Ground state of 4 logarithmic charges on the half-line x > −4 beside 2 fixed charges

4 classical unit charges move on the half-line x > −4, with the pair energy −ln|x − x′|. Each also has the energy U(x) = (1/2)x − (1/2) ln|x + 4| − 2 ln|x|, from a uniform field, a charge 1/2 fixed at −4 and a charge 2 fixed at 0. Find the lowest energy E₀, and how many charges lie on each side of 0.

Bounds, including the cost of any other n, are rounded outwards (lower ones down, upper ones up). Gaps come from the printed bounds.

With the order fixed, and the number n of charges left of 0, every term is convex, so the energy lies above its tangent plane and a stationary point is that sector's minimum. Following Stieltjes, let y = Π(x − x_i). The force on x_i from the other mobile charges is y″/(2y′), and must equal U′ = 1/2 − (1/2)/(x + 4) − 2/x. So (x² + 4x)y″ + (−x² + x + 16)y′ vanishes at all 4 zeros of y, and is a multiple of y. The leading power fixes the factor as −4x + λ, with λ still free.

Moving −4xy to the left leaves a tridiagonal eigenvalue problem for λ:
1 ↦ 4x
x ↦ 3x² + x + 16
x² ↦ 2x³ + 4x² + 40x
x³ ↦ x⁴ + 9x³ + 72x²
x⁴ ↦ 16x⁴ + 112x³
The leading minors of λ minus this matrix, by the three-term recursion, are
λ
λ² − λ − 64
λ³ − 5λ² − 180λ + 256
λ⁴ − 14λ³ − 279λ² + 2020λ + 6912
λ⁵ − 30λ⁴ − 167λ³ + 7044λ² − 5248λ − 139264

The last has 5 real roots. Each gives a y with a different n, as isolating its zeros in interval arithmetic shows, so every sector is covered. Σx and E use the unrounded zeros.
λ | Σx | zeros | n | E, at least
−14.348 | 30.348 | 1.986, 4.722, 8.756, 14.884 | 0 | −14.7650
−4.059 | 20.059 | −3.629, 3.173, 7.197, 13.318 | 1 | −19.7567
5.626 | 10.374 | −3.774, −2.777, 5.346, 11.58 | 2 | −21.138079
15.693 | 0.307 | −3.838, −3.153, −1.956, 9.255 | 3 | −19.2225
27.088 | −11.088 | −3.877, −3.364, −2.487, −1.359 | 4 | −13.8043
Each sector attains its E, so −21.138079 ≤ E₀ ≤ −21.138078, with n = 2. Any other n costs at least 1.3 more. For n = 2, y ≈ x⁴ − 10.37x³ − 38.50x² + 228.1x + 648.8.

Cluster bounds, for comparison. Averaging over all subsets of m charges, E is 12/(m(m − 1)) times the mean energy of a subset in the weaker field tU, with t = (m − 1)/3. The same equation gives a subset's minimum. The last column is the gap per pair, relative to the unit coupling.
m | t | best positions | minimum | factor | lower bound | gap
2 | 1/3 | −3.613, 8.969 | −4.22735 | 6 | −25.365 | 70%
3 | 2/3 | −3.626, 4.392, 11.817 | −10.91426 | 2 | −21.829 | 12%